Sums of squares for the gap of a 5-state chain with a matrix-product ground state

On an infinite chain with the states |0⟩, |1⟩, |2⟩, |3⟩, |4⟩, Ω has amplitudes ⋯A(s₁)A(s₂)⋯, where
A(0) = [[0,1,0], [0,0,2], [2,0,0]]
A(1) = [[0,2,0], [0,0,1], [−1,0,0]]
A(2) = [[0,0,2], [2,0,0], [0,1,0]]
A(3) = [[1,0,0], [0,1,0], [0,0,−2]]
A(4) = [[0,0,1], [−1,0,0], [0,−1,0]]
In H = Σhᵢ, each h projects 2 adjacent sites on the kernel of their density matrix in Ω. Bound the bulk gap Δ.

All bounds are rounded outwards (lower ones down, upper ones up). The percentage width comes from the printed bounds.

The entries of A(s₁)A(s₂) give the 2-site states that occur in Ω:
(1,1): 2|02⟩ − |04⟩ + 4|12⟩ − 2|14⟩ + 4|20⟩ − 2|21⟩ + |33⟩ + 2|40⟩ − |41⟩
(1,2): |03⟩ + 2|13⟩ + 2|22⟩ − 2|24⟩ + |30⟩ + 2|31⟩ + |42⟩ − |44⟩
(1,3): 2|00⟩ + |01⟩ + 4|10⟩ + 2|11⟩ − 4|23⟩ + 2|32⟩ + |34⟩ − 2|43⟩
(2,1): 4|00⟩ − 2|01⟩ + 2|10⟩ − |11⟩ + 2|23⟩ + 2|32⟩ − |34⟩ − |43⟩
(2,2): 2|02⟩ − 2|04⟩ + |12⟩ − |14⟩ + 2|20⟩ + 4|21⟩ + |33⟩ − |40⟩ − 2|41⟩
(2,3): −4|03⟩ − 2|13⟩ + 4|22⟩ + 2|24⟩ + 2|30⟩ + |31⟩ − 2|42⟩ − |44⟩
(3,1): 2|03⟩ − |13⟩ + 2|22⟩ − |24⟩ − 4|30⟩ + 2|31⟩ − 2|42⟩ + |44⟩
(3,2): 2|00⟩ + 4|01⟩ − |10⟩ − 2|11⟩ + |23⟩ − 2|32⟩ + 2|34⟩ − |43⟩
(3,3): 4|02⟩ + 2|04⟩ − 2|12⟩ − |14⟩ + 2|20⟩ + |21⟩ + 4|33⟩ − 2|40⟩ − |41⟩
They span 9 of 25 dimensions. Products of length 2 span all 3×3 matrices and 3 sites have exactly 9 zero-energy states. So on any longer stretch those differ only by their end indices, and Ω is the infinite chain's only one. The range of h, split into the parts P that it does not mix, is the orthogonal complement, spanned by these vectors:
P₁: |00⟩ + |01⟩ + |11⟩ − |34⟩ + 2|43⟩; |11⟩ + |23⟩ + |32⟩ + 2|34⟩ + |43⟩; |10⟩ − 2|11⟩ − |23⟩ + 2|43⟩; 2|10⟩ + |11⟩ + |23⟩ − 2|32⟩ + |43⟩; |00⟩ − 2|01⟩ − |10⟩ − |23⟩ − |32⟩ + 2|34⟩
P₂: 2|14⟩ + |20⟩; |02⟩ + |04⟩ + |12⟩ − |20⟩ + |21⟩ + |40⟩ + |41⟩; |02⟩ − 2|04⟩ − |12⟩ + |14⟩ − |21⟩; |04⟩ − |12⟩ − |14⟩ + |20⟩ − 2|33⟩ − |41⟩; |04⟩ − |14⟩ + |20⟩ + |21⟩ − |33⟩ + 2|41⟩; |02⟩ + |12⟩ − |20⟩ − |21⟩ − |33⟩ − 2|40⟩ − |41⟩
P₃: |24⟩ + |31⟩ + |42⟩ + |44⟩; |03⟩ − |13⟩ − |22⟩ + |30⟩ + |31⟩ − |42⟩ − |44⟩; |13⟩ − |22⟩ + |30⟩ + |31⟩ − 2|42⟩ + |44⟩; |03⟩ − |13⟩ − |24⟩ + 2|30⟩ − |42⟩ + 2|44⟩; 3|03⟩ + 2|22⟩ + 2|24⟩ + |30⟩ − 2|31⟩

The transfer map E(X) = ΣA(s)XA(s)ᵀ is [[1,5,5], [5,1,5], [5,2,4]] on X₁₁,X₂₂,X₃₃ and [[1,4,3], [3,−2,3], [0,1,−2]] on X₁₂,X₂₃,X₃₁ (likewise transposed). From (x + 4)(x + 2)²(x + 1)(x − 11)(x² + x − 17)² = 0 its top eigenvalue is λ = 11, with left eigenvector L = diag(4, 3, 5) and right R = diag(1, 1, 1). The next in modulus is −4.65, so the correlation length is 1.16.

One site has density matrix [[36,4,0,0,0], [4,24,0,0,0], [0,0,33,0,−3], [0,0,0,27,0], [0,0,−3,0,12]]/132. A single mode Σₓe^(ikx)(Oₓ − ⟨O⟩)Ω is orthogonal to Ω, so Δ is at most its energy f/S, where f and S are the Fourier sums over all x of ⟨O₀†HOₓ⟩ and of the connected Cₓ = ⟨O₀†Oₓ⟩. Cₓ and S come from unrounded values. The 9 best distinct bounds from the |s⟩⟨t|, with k the best multiple of π/2 or π/3 for each O:
O | ⟨O⟩ | C₀, C₁, C₂ | f | k | S | Δ ≤
|0⟩⟨2| | 0 | 1/4, 7/121, 155/7986 | 0.263 − 0.0321 cos k | 0 | 0.423 | 0.546
|0⟩⟨3| | 0 | 9/44, −5/121, 113/7986 | 0.200 + 0.00662 cos k | π | 0.335 | 0.578
|0⟩⟨4| | 0 | 1/11, −1/66, 59/7986 | 0.09240 − 0.01119 cos k | π | 0.1442 | 0.719
|1⟩⟨2| | 0 | 1/4, −5/242, 5/363 | 0.289 − 0.0182 cos k | π | 0.337 | 0.912
|2⟩⟨0| | 0 | 3/11, 7/121, 155/7986 | 0.2867 − 0.02827 cos k | 0 | 0.4461 | 0.580
|2⟩⟨1| | 0 | 2/11, −5/242, 5/363 | 0.1833 − 0.01442 cos k | π | 0.2689 | 0.736
|2⟩⟨3| | 0 | 9/44, −5/242, 29/3993 | 0.2239 + 0.002043 cos k | π | 0.2705 | 0.821
|2⟩⟨4| | −1/44 | 175/1936, −43/5808, 0.00443 | 0.09468 + 0.004716 cos k | π | 0.1197 | 0.752
|3⟩⟨0| | 0 | 3/11, −5/121, 113/7986 | 0.3369 − 0.03154 cos k | π | 0.4034 | 0.914
Optimizing a plane wave of one tensor B that replaces the A's on 1, 2, 3 sites (36, 180, 900 parameters, 5 s) gives Δ ≤ 0.200, 0.174, 0.170 at k = π.

Lower bounds. Let εₘ be the least nonzero level of m consecutive terms with open ends. Terms more than 1 apart commute, so their products are ≥ 0, and ‖h‖ ≤ 1. Squaring the block and adding its translates, as Knabe did, then gives Δ ≥ (mεₘ − 1)/(m − 1), which no length below makes positive. More flexibly, a semidefinite program makes Σᵢⱼhᵢhⱼ/(m − |i − j|) − γΣhᵢ/m + Y⊗1 − 1⊗Y ≥ 0 on the block, where Y acts on the excited states of m − 1 terms, within each class of strings that they connect. Over all translates Y cancels and only distant products are missing, so H² ≥ γH and Δ ≥ γ.
m | largest matrix | εₘ ≥ | unknowns in Y | γ | seconds
2 | 42 | 0.1398 | 51 | fails (≈ −0.42) | 0.06
3 | 209 | 0.1680 | 2301 | 0.109 | 5

What mattered at m = 3. Each version of that inequality is limited by a worst block state (uncertified), whose products at distance 0, 1, … add up to about the best γ, in units of its energy. With Y = 0 it has 30, 54, 16% of its energy on successive terms, whereas Y forces equal shares.
version | % of its energy in the leading parts of h | products by distance | γ
Y = 0 | P₁: 42, P₂: 29, P₃: 29 | 1.000, −1.246, 0.079 | none
no products beyond distance 1 | P₂: 36, P₃: 32, P₁: 32 | 1.000, −1.171 | none
full | P₂: 38, P₁: 32, P₃: 30 | 1.000, −0.986, 0.096 | 0.109
The best trial state puts 31, 40, 29% of its energy in P₁, P₂, P₃.

So 0.109 ≤ Δ ≤ 0.170, a width of 36% of the upper bound. A ring of 6 sites has gap 0.166 (uncertified).